Band bottom of a hexagonal array of quantum dots with plane group p31m

A particle in the infinite continuum has H = −∇²/(4π²) + V. The cell is spanned by two unit vectors 120° apart. With centres in fractional coordinates, V = −1 in discs of radius 0.14 centred at (0, 0.7), (0.3, 0.3) and (0.7, 0); and V = 0 elsewhere. Bound its least energy E₀.

Bounds are rounded outwards (lower ones down, upper ones up), and each term in a sum's upper bound is rounded up. Percentage widths come from the printed numbers.

The discs fill f = 3×π×0.14²/(√3/2) ≈ 0.213303 of the cell. So ⟨V⟩ ≈ −0.213303, its variance is σ² ≈ 0.1678, and −1 ≤ E₀ ≤ −0.2133. Wave vectors are listed in the reciprocal basis, so exp(2πi G·r) is periodic for integers G = (h, j), and |G|² = (4/3)[h² + hj + j²]. The ground state is periodic, and every wave but the constant has kinetic energy t = |G|² ≥ 4/3. Temple's bound is ⟨V⟩ − σ²/(4/3 − 1 − ⟨V⟩) ≥ −0.521. Capping all those t at 4/3 lowers H to 4/3 + V minus 4/3 times the projector on the constant. So E is a lower bound if 4/3 + V − E is positive, with harmonic mean at least 4/3. At E = −0.3921 that mean is 1/(0.213303/(4/3 − 0.6079) + 0.786697/(4/3 + 0.3921)) ≈ 1.33337.

The Fourier coefficients are V(G) = V f F S, where F = 2J₁(x)/x at x = 2π|G| × radius, and S is the mean of exp(−2πi G·r) over the centres. Let w sum |V(G)|² over a set of equivalent G, so that by Parseval the w total σ². Off the constant, H ≥ t − 1, so by the Schur complement any E below 1/3 with Σ w/(t − 1 − E) ≤ ⟨V⟩ − E is a lower bound. Try E = −0.2565, with F and w calculated from unrounded values:

G | count | t | x | F | S | w | w/(t − 0.7435) ≤
(1, 0) | 6 | 4/3 | 1.02 | 0.876 | 0.127 | 0.00340 | 0.00577
(1, 1) | 6 | 4 | 1.76 | 0.660 | −0.476 + 0.830i | 0.10879 | 0.03341
(2, 0) | 6 | 16/3 | 2.03 | 0.566 | −0.206 | 0.00371 | 0.00081
(2, 1) | 12 | 28/3 | 2.69 | 0.332 | −0.103 + 0.317i | 0.00667 | 0.00078
(3, 0) | 6 | 12 | 3.05 | 0.211 | 0.873 | 0.009244 | 0.00083
(2, 2) | 6 | 16 | 3.52 | 0.074 | −0.436 − 0.709i | 0.00103 | 0.00007
(3, 1) | 12 | 52/3 | 3.66 | 0.038 | 0.270 − 0.196i | 8.74×10⁻⁵ | 0.00001
(4, 0) | 6 | 64/3 | 4.06 | −0.044 | 0.539 | 0.000155 | 0.00001

The remaining 0.03471, or 21% of σ², has t ≥ 76/3 and adds at most 0.00142. The total, 0.04311, is under ⟨V⟩ − E ≥ 0.04319, so E₀ ≥ −0.2565, which beats −0.3921.

In real space, cut out a disc of radius 0.259 around each dot, with a free (Neumann) wall, which can only lower the energy. These don't overlap, and H ≥ 0 between them. At E = −0.3237 the radial solution J₀(qr) has q ≈ 5.167, no node, and u′/u ≈ −2.003 at r = 0.14. The outer solution, with decay rate 3.575 and no slope at the wall, has the lower value −2.004 there. Joined, they make a positive u with Hu ≥ Eu, so E₀ ≥ −0.3237, which is no better than −0.2565.

Now keep all waves below t = Λ, and write [g] for a function's matrix in them. Schur's bound subtracts ([V²] − [V]²)/(Λ − 1 − E) from [V]. Capping the kinetic energy at Λ replaces [V] by [1/(Λ + V − E)]⁻¹ − Λ + E, since a positive g is at least [1/g]⁻¹. Either way, E is a lower bound if t plus that matrix has no eigenvalue below E.

waves | Λ | Ritz (upper) | Schur | capped | width/(⟨V⟩ − E₀) | time
1 | 4/3 | −0.21 | −0.44 | −0.40 | 526% | 4 ms
7 | 4 | −0.215 | −0.268 | −0.264 | 136% | 4 ms
19 | 28/3 | −0.2464 | −0.2542 | −0.2537 | 20% | 15 ms
73 | 28 | −0.2488 | −0.2503 | −0.2503 | 4.2% | 22 ms
199 | 76 | −0.24930 | −0.24960 | −0.24960 | 0.83% | 0.1 s
595 | 676/3 | −0.249393 | −0.249446 | −0.249446 | 0.15% | 3.2 s

So −0.249446 ≤ E₀ ≤ −0.249393. From 73 waves on, the width falls about as Λ^−1.6. The Ritz state has kinetic energy 0.040, and 29% of its weight in the discs, which fill 21%.

Second-order perturbation theory has Σw/t ≈ 0.00255 + 0.02720 + 0.00070 + 0.00071 + 0.00077 + 0.00006 + 0.00001 + 0.00001, plus at most 0.00138. Its energy, in [−0.2467, −0.2453], is provably too high.

At other strengths:

V scaled by | ⟨V⟩ | capped, one wave | E₀ from 199 waves
−1 | 0.2133 | 0.1290 | [0.18396, 0.18418]
0.25 | −0.0533 | −0.0621 | [−0.05543, −0.05540]
1 | −0.2133 | −0.3921 | [−0.24960, −0.24930]
4 | −0.8532 | −3.0408 | [−1.5668, −1.5607]